The mixture A₅B₂C in a three-dimensional trap, with Gaussian forces

Five bosons A of mass 1, two bosons B of mass 6 and one particle C of mass 4 move in ℝ³, each with p²/2m + ½mx² (ħ = ω = 1). A pair at distance r has V = 0.2 exp(−r²/4) for AA, V = 0.4 exp(−r²/4) for AB, V = −0.8 exp(−r²/4) for AC, V = 0.4 exp(−r²/4) for BB and V = −0.8 exp(−r²/4) for BC. E is the ground-state energy.

Bounds, including those on the pairs' levels, are rounded outwards (lower ones down, upper ones up). The gap and percentages come from the printed numbers.

The total mass is 5 + 12 + 4 = 21. Post's identity makes H − 3/2 a sum of pair terms ½wp² + ½kr² + V, with k = mm′/21 and w = (m + m′)²/(21mm′). Bazley's projection certifies their levels.
pair | number | k | w | √(wk) | first order | level ≥
AA | 10 | 1/21 | 4/21 | 0.09524 | 0.1429 + 0.1089 | 0.2393
AB | 10 | 2/7 | 7/18 | 0.3333 | 0.5000 + 0.2725 | 0.7627
AC | 5 | 4/21 | 25/84 | 0.238095 | 0.3571 − 0.5320 | −0.2159
BB | 1 | 12/7 | 4/21 | 0.5714 | 0.8571 + 0.3547 | 1.2108
BC | 2 | 8/7 | 25/126 | 0.4762 | 0.7143 − 0.6895 | 0.0187
So E ≥ 1.5 + 10 × 0.2393 + 10 × 0.7627 − 5 × 0.2159 + 1.2108 + 2 × 0.0187 = 11.6887.

The internal kinetic energy of A₅ and B₂ can be reshared, since any normalized mix of pᵢ − P/N, pⱼ − P′/N′ and two species' relative momentum is conjugate to r, with P and P′ their total momenta. A share s from N bosons of total mass M gives like pairs w = 4s/M, and n unlike pairs √w = Σ√(s(N − 1)²/Mn) + √((M + M′)²/21MM′n). A gives 0.09 (was 5/21) to AA, 0.44 (was 4/7) to AB and 0.47 (was 4/21) to AC; B gives 0.17 (was 5/21) to AB, 0.56 (was 4/7) to BB and 0.27 (was 4/21) to BC (0.56 s to optimize).
pair | w, rounded down | √(wk) | first order | level ≥
AA | 0.09 × 4/5 ≥ 0.072000 | 0.05855 | 0.0878 + 0.1338 | 0.2045
AB | [√(0.44 × 8/25) + √(0.17 × 1/120) + √(289/12600)]² ≥ 0.31845 | 0.30164 | 0.4525 + 0.2815 | 0.7240
AC | [√(0.47 × 16/25) + √(27/700)]² ≥ 0.55479 | 0.32508 | 0.4876 − 0.4695 | −0.0226
BB | 0.56 × 1/3 ≥ 0.18666 | 0.56568 | 0.8485 + 0.3552 | 1.2026
BC | [√(0.27 × 1/24) + √(8/63)]² ≥ 0.21382 | 0.4943 | 0.7415 − 0.6858 | 0.0495
Now E ≥ 1.5 + 10 × 0.2045 + 10 × 0.7240 − 5 × 0.0226 + 1.2026 + 2 × 0.0495 = 11.9736.

From above take exp(−½Σar²), with a = 0.032 for AA, 0.24 for AB, 0.28 for AC, 1.6 for BB and 1.3 for BC. A pair has ⟨r²⟩ = (3/2)R and ⟨exp(−r²/4)⟩ = (1 + R/4)^(−3/2), where R is its resistance in a network of conductances a. Modes within A have stiffness 5 × 0.032 + 2 × 0.24 + 1 × 0.28 = 0.92 and within B have stiffness 5 × 0.24 + 2 × 1.6 + 1 × 1.3 = 5.7. Energies are rounded up.
pair | R | (3/4)a(1/m + 1/m′) | (3/4)kR | ⟨V⟩ | all such pairs
AA | 2/0.92 ≈ 2.1739 | 0.04800 | 0.07764 | 0.10430 | 2.29940
AB | (4/5)/0.92 + (1/2)/5.7 + 1/3.310 ≈ 1.2594 | 0.21000 | 0.26988 | 0.26531 | 7.45190
AC | (4/5)/0.92 + 1/2.648 ≈ 1.2472 | 0.26250 | 0.17818 | −0.53246 | −0.45890
BB | 2/5.7 ≈ 0.350877 | 0.40000 | 0.45113 | 0.35261 | 1.20374
BC | (1/2)/5.7 + 1/3.4842 ≈ 0.37473 | 0.40625 | 0.32120 | −0.69944 | 0.05602
With the centre of mass, E ≤ 12.0522.

So 11.9736 ≤ E ≤ 12.0522. The gap 0.0786 is 0.97% of the trial state's Σ|⟨V⟩| = 8.11, and resharing closed 78% of Post's. Gaussians of the unrounded widths overshoot the reshared levels by totals of 0.0228 for AA, 0.0084 for AB, 0.0097 for AC, 0.0001 for BB and 0.0004 for BC, leaving 0.0372 for the trial state's extra kinetic energy and rounding. Whether E is above the free 12 stays open.

Changing only AB gives:
V for AB | A's share to AB | Post | reshared | upper
−0.4 exp(−r²/4) | 0.629 | 6.256 | 6.509 | 6.559
0.2 exp(−r²/4) | 0.498 | 10.400 | 10.652 | 10.716
0.8 exp(−r²/4) | 0.31 | 14.082 | 14.489 | 14.641